Zero-point energy of ³¹P³⁵Cl from local energies

The ³Σ⁻ state of ³¹P³⁵Cl, not rotating and with electron spin ignored, is modelled in cm⁻¹ on the whole line by

H = −2.309 d²/dx² + V, V = 32230y² − 1500y³ + 2600y⁴, y = 1 − e⁻ˣ < 1.

Here x = 1.5(r − 2.031) for a bond length r in Å, and the reduced mass 16.425 u gives the kinetic coefficient K = 2.309. V was fitted to CCSD(T)/def2-TZVPP energies from 1.81 to 2.38 Å (rms error 1 cm⁻¹ about its unrounded minimum) and made to keep a single well outside that range; the rounded numbers define H.

Enclose the lowest eigenvalue E₀, and test the spectroscopic formulas for ³¹P³⁵Cl against it. All claims are about this model, not about experiment.

Bounds, including any figure marked "at least", are rounded outwards (lower ones down, upper ones up). Slacks and percentages come from the printed numbers.

Expanding, V = 32230(x² − 1.047x³ + 0.7338x⁴ + …). Perturbation theory then gives levels Y₀₀ + ωₑ(v + ½) − ωₑxₑ(v + ½)², with ωₑ = 2√(2.309·32230) = 545.597177, ωₑxₑ = 2.200169 and Dunham's constant Y₀₀ = 0.082189.

A Morse curve D(y − η)² has levels (2v + 1)√(KD)(1 − η) − K(v + ½)². With D = 32029 and η = 7×10⁻⁵, V minus that curve is about −0.0001569 + 4.484y + 201y² − 1500y³ + 2600y⁴, which is at least −0.024 (lowest at y = −0.010). So

E₀ ≥ √(2.309·32029)·0.99993 − 2.309/4 − 0.024 ≥ 271.32.

For A = d/dx + W(y), H = K A†A + U with U = V − KW² + K(1 − y)dW/dy, so E₀ ≥ min U. A linear W repeats the Morse comparison. A term wy² in W would cancel the −1500y³ at w ≈ −2.75, and keeps U bounded below for |w| < √(2600/2.309) = 33.6. Take

W = −0.5232 + 118.2y − 2.74y²,
U ≈ 272.2917 + 0.01034y − 23.56y² − 4.378y³ + 2583y⁴.

U has minima 272.2386 at y = −0.067 and 272.2373 at y = 0.068, so E₀ ≥ 272.237. That removes 91% of the Morse bound's slack. It is still 0.093 under the best upper bound below, 272.3301034. In an uncertified grid solution the discarded K⟨A†A⟩ accounts for 8.2×10⁻⁵ cm⁻¹, and the rest is the mean of U above the bound.

From above, take φ = exp(−117.76x − 118.3e⁻ˣ). Integrating by parts, 236.6⟨yⁿ⁺¹⟩ = (1.08 − n)⟨yⁿ⟩ + n⟨yⁿ⁻¹⟩, so ⟨y⟩ = 0.004565, ⟨y²⟩ = 0.00422808611, ⟨y³⟩ = 2.2145×10⁻⁵ and ⟨y⁴⟩ = 5.34309×10⁻⁵. The kinetic energy is 2.309·117.76/2, and

E₀ ≤ ⟨H⟩ ≈ 135.953920 + 136.271215 − 0.033217 + 0.138920, at most 272.33084.

The local energy Hφ/φ ≈ 272.481 + 21.85y − 84.2y² − 1500y³ + 2600y⁴ has variance σ² = 1.2135. Also V ≥ 32000y², which puts E₁ above 810.2. Temple's inequality, E₀ ≥ ⟨H⟩ − σ²/(E₁ − ⟨H⟩), then lowers ⟨H⟩ by 1.2135/(810.2 − 272.33084) ≈ 0.002256, to E₀ ≥ 272.32858.

Now multiply φ by a polynomial F(y). Any positive ψ gives Barta's bound E₀ ≥ min Hψ/ψ, which is the factorization with W = −ψ′/ψ; a linear program chooses F for it. Temple's bound uses the F of lowest energy (Ritz's). Each slack is the distance below 272.3301034, relative to the anharmonic shift |E₀ − ωₑ/2| = 0.468.

degree ≤ | Barta | slack | Temple | slack | Ritz (upper) | time
0 | 235.12 | 7950% | 272.32858 | 0.33% | 272.33084 | 200 ms
2 | 270.72 | 344% | 272.3285 | 0.34% | 272.33080 | 400 ms
4 | 272.255 | 16% | 272.3301029 | 0.00011% | 272.3301035 | 500 ms
6 | 272.32971 | 0.084% | 272.3301033 | 2.1×10⁻⁵% | 272.3301034 | 700 ms
8 | 272.330086 | 0.0037% | 272.3301033 | 2.1×10⁻⁵% | 272.3301034 | 1.4 s

Barta's certificate for degree ≤ 4 is F = 1 − 0.0168y + 0.046y² + 0.947y³ + 0.43y⁴. Its local energy dips to 272.2561 at y = −0.054 and 272.2551 at y = 0.053, while φ has an rms width of 0.065 in y. Sturm's theorem shows that neither F nor (H − 272.255)(Fφ)/φ has a root with y ≤ 1.

Barta's bound passes Temple's for φ alone at degree 6. For ³¹P³⁵Cl the best enclosure is 272.3301033 ≤ E₀ ≤ 272.3301034 cm⁻¹. Hence ωₑ/2 = 272.799 is too high by at least 0.46, ωₑ/2 − ωₑxₑ/4 = 272.2485 is too low by at least 0.081 and ωₑ/2 − ωₑxₑ/4 + Y₀₀ = 272.330735 is too high by at least 0.00063.

Gaps and ratios use the printed bounds unless stated. Intermediate decimals and uncertified values are each rounded from full precision. The final lower bound is the table's at degree 6, and the worked certificates are lower rungs.